Second-order perturbation theory made rigorous: a lower bound on the ²S energy of Ir⁶⁸⁺

In Ir⁶⁸⁺, N = 9 electrons move around a fixed nucleus of charge Z = 77. In atomic units their nonrelativistic Hamiltonian is H = Σ h_i + Σ 1/r_ij, with h = −½∇² − Z/r and the second sum over the 36 pairs. We bound E, the lowest energy with total spin S = 1/2, orbital angular momentum L = 0 and even parity, in the continuum and not just in a basis set. H conserves those and the z components of S and L, so we fix them all. States and levels of H always mean those of this sector. Working is shown rounded, but the final bounds have been verified in interval arithmetic from the exact integrals. Bounds on E are rounded outwards, and the windows between them come from the printed numbers. Some other working uses unrounded values, so its last digits may not match, and a number printed as zero may only be small.

Shells and pairs
The levels of h are −Z²/2n², which is −2964.5 for the K shell (1s) and −741.125 for the L shell (2s and 2p). Call everything orthogonal to them external, or X. There h ≥ −Z²/18 = −329. The lowest occupation of the shells is K²L⁷, with a one-electron energy of −(15/8)Z² = −11116.875. Its only ²S term comes from the configuration 1s² 2s 2p⁶. Call it Φ. Here are the hydrogenic pair states ψ, with the mean number of pairs that Φ has in each. The last column is the squared norm of the part of ψ/r₁₂ in which both electrons are external.
pair | number | ⟨r₁₂⟩ | ⟨1/r₁₂⟩ | both external
1s² ¹S | 1 | 0.02841 | 48.12 | 1136
1s2s ¹S | 1/2 | 0.08014 | 17.85 | 216
1s2s ³S | 3/2 | 0.08132 | 14.47 | 5.86
1s2p ¹P° | 3 | 0.06634 | 20.01 | 112
1s2p ³P° | 9 | 0.06989 | 17.38 | 26.0
2s² ¹S | 0 | 0.1099 | 11.58 | –
2s2p ¹P° | 3/2 | 0.08736 | 14.74 | 76.1
2s2p ³P° | 9/2 | 0.1157 | 10.23 | 9.44
2p² ¹S | 1 | 0.08873 | 16.69 | 194
2p² ³P | 9 | 0.09375 | 12.63 | 21.4
2p² ¹D | 5 | 0.09174 | 14.26 | 76.1
The pairs 2s² ¹S and 2p² ¹S have the same symmetry. The element between them is 0.02452 for r₁₂.

The upper bound
Summed over the pairs, the repulsion is 48.12 + (1/2)·17.85 + (3/2)·14.47 + 3·20.01 + 9·17.38 + (3/2)·14.74 + (9/2)·10.23 + 16.69 + 9·12.63 + 5·14.26 = 565, so the hydrogenic state has the energy −10552. With Z − q in place of Z in its orbitals, it has −(15/8)(Z² − q²) + 7.338(Z − q). That is least at q = 1.96, and gives E ≤ −10559. Hydrogenic orbitals with the separate charges 76.5 for 1s, 74.8 for 2s and 73.3 for 2p, made orthogonal in order of n, give E ≤ −10563.

Floors under the other states
Bazley's inequality says that 1/r₁₂ ≥ Π(Π r₁₂ Π)⁻¹Π for any projector Π on pair states. For each pair we may choose Π according to where the other electrons are, since that commutes with everything that acts on the pair. Take Π to project on the KK, KL or LL pair states, whichever makes the number of K electrons 2. The resulting Hamiltonian conserves the occupation of the shells. With two K electrons, each pair within the K and L shells keeps a repulsion of 1/⟨r₁₂⟩. The exception is 2s² ¹S with 2p² ¹S, whose 2 × 2 matrix has to be inverted. That gives them 9.694 and 12.01, with −2.678 between them. All other pairs keep nothing.

In K²L⁶X, the K and L electrons must have spin 0 or 1. Of such terms, 1s² 2s² 2p⁴ ³P keeps the least repulsion, 35.20 + 12.48 + 3·12.30 + 2·15.07 + 6·14.31 + 9.694 + 2·11.45 + 6·8.646 + (1/3)·12.01 + 4·10.67 + (5/3)·10.90 = 350. In the same way, each other occupation that occurs in the sector has a floor under its energy.
occupation | one-electron energy ≥ | lowest term | repulsion kept | floor
K²L⁶X | −10705 | 1s² 2s² 2p⁴ ³P | 350 | −10355
K²L⁵X² | −10293 | 1s² 2s² 2p³ ⁴S° | 269 | −10024
KL⁸ | −8894 | – | 0 | −8894
KL⁷X | −8482 | – | 0 | −8482
KL⁶X² | −8070 | – | 0 | −8070
L⁸X | −6258 | – | 0 | −6258
L⁷X² | −5847 | – | 0 | −5847
Of the remaining occupations that symmetry doesn't rule out, K²L⁴X³ has the lowest floor, −9682.
Φ itself keeps a repulsion of 452, for an energy of −10664. So far, then, E ≥ −10665.

Treating Φ exactly
We needn't give up any repulsion in Φ. Let μ = ⟨Φ|H|Φ⟩ = −10552, and let R = (H − μ)Φ be the residual. Divide the states orthogonal to Φ into parts, such that H is at least the operator that equals μ + g_c on part c, and let w_c be the squared norm of R in that part. For a state aΦ + Σ χ_c, completing the square in each χ_c gives
⟨H − μ + x⟩ ≥ x|a|² + Σ [2 Re(a⟨χ_c|R⟩) + (x + g_c)|χ_c|²] ≥ [x − Σ w_c/(x + g_c)]|a|².
So E ≥ μ − x whenever every x + g_c is positive and x ≥ Σ w_c/(x + g_c). This is the Feshbach–Schur, or Löwdin, bound. Each gap g_c is a floor less μ.

Since Φ is an eigenstate of Σ h_i, R is just the part of (Σ 1/r_ij)Φ that is orthogonal to Φ. Its weight in K²L⁵X² is (3/2)·76.1 + (9/2)·9.44 + 194 + 9·21.4 + 5·76.1 = 924. Its weight in K²L⁶X can be estimated from the spherical mean Y(r) of the potential that an outer electron feels from the others. The external part of Y times its orbital has a squared norm of ⟨Y²⟩ less the part within K and L, which is 13063 − 11809 = 1254 for 2s and 15576 − 14353 = 1223 for 2p. That adds up to 8591 over the outer electrons, and with exchange and the other moves it is 7414. Its whole squared norm is the variance σ² = 11066, and the lowest gap is g = 197. Temple's inequality would give x = σ²/g = 56.3. Our inequality with a single part needs x(x + 197) = 11066, or x = 45.7. But not all of R lies at the lowest floor. With one part for each occupation, x = 35:
part | weight w | gap g | w/(x + g)
K²L⁶X | 7414 | 197 | 32
K²L⁵X² | 924 | 528 | 2
KL⁸ | 210 | 1658 | 0
KL⁷X | 681 | 2070 | 0
KL⁶X² | 686 | 2482 | 0
L⁸X | 14.4 | 4293 | 0
L⁷X² | 1136 | 4705 | 0

Step 1
We can divide a part further by the hydrogenic shell n of its external electrons, counting the continuum as n = ∞. Beyond shell n, each has h ≥ −Z²/2(n + 1)². At each step we try separating the next shell wherever we can, as far as n = 4 for one external electron and n = 3 for two.

Fixing the angular momentum l of a lone external electron fixes the parity of the others and limits their L, which can rule out their lowest term. In each part of K²L⁶X that isn't yet divided by l, we try separating the l with the most weight among those that would raise the floor.

The Hamiltonian H′ behind the floors discards D = H − H′ ≥ 0, whose mean in Φ is Δ = 565 − 452 = 113. With P = |Φ⟩⟨Φ|, our bound amounts to dropping (1 − P)D(1 − P). If we drop (1 − τP)D(1 − τP) instead, R is multiplied by τ, and Φ loses (1 − τ)²Δ. Writing s = Σ w_c/(x + g_c), the condition becomes x ≥ (1 − τ)²Δ + τ²s, which at the best τ is x ≥ sΔ/(s + Δ).

Of the seven divisions that we try, we list the best two.
try | x falls by
separate n = 3 in K²L⁶X | 7
separate l = 1 in K²L⁶X | 1
use the discarded repulsion | 8
So we use the discarded repulsion. Then x = 27, with s = 36.

Step 2
Of the seven divisions that we try, we list the best three.
try | x falls by
separate n = 3 in K²L⁶X | 5
separate l = 1 in K²L⁶X | 1
separate n = 3 in K²L⁵X² | 0
So we separate n = 3 in K²L⁶X. Then x = 22, with:
part | weight w | gap g | w/(x + g)
K²L⁶X with n = 3 for X | 2785 | 197 | 13
K²L⁶X with n ≥ 4 for X | 4629 | 341 | 13

Step 3
The floors don't need any repulsion in Φ. So where Π would put a pair's electron back in the L shell to make K²L⁷, we can instead project on pairs with that electron in shell n = 3. The largest eigenvalue of r₁₂ is under 13.62/Z with a K partner and 16.81/Z with an L partner, so that shell's floor in K²L⁶X rises by 77(2/13.62 + 6/16.81) = 39. But Φ then keeps only its KK repulsion, so Δ grows to 530.

Of the eight divisions that we try, we list the best three.
try | x falls by
separate l = 1 in K²L⁶X with n = 3 for X | 0
separate n = 4 in K²L⁶X | 1
separate n = 3 in K²L⁵X² | 0
let the n = 3 electron of K²L⁶X feel the repulsion | −2
We keep a try only if it lowers x by at least 2, before rounding. Here none does, so we stop.

The proof
Take x = 23. The lowest gap of any state is 197, so every x + g_c is positive, and Σ w_c/(x + g_c) = 2785.5/219.59 + 4628.7/363.70 + 924.22/550.79 + 209.65/1681.4 + 681.45/2093.1 + 686.31/2504.8 + 14.432/4316.5 + 1135.9/4728.2 = 28.1. With Δ = 112.5, that makes sΔ/(s + Δ) = 22.5 ≤ x. So E ≥ μ − 23, with μ ≥ −10552.

Result
−10575 ≤ E ≤ −10563. The window of 12 is 2.1% of the hydrogenic state's repulsion, where Bazley's inequality alone left 102.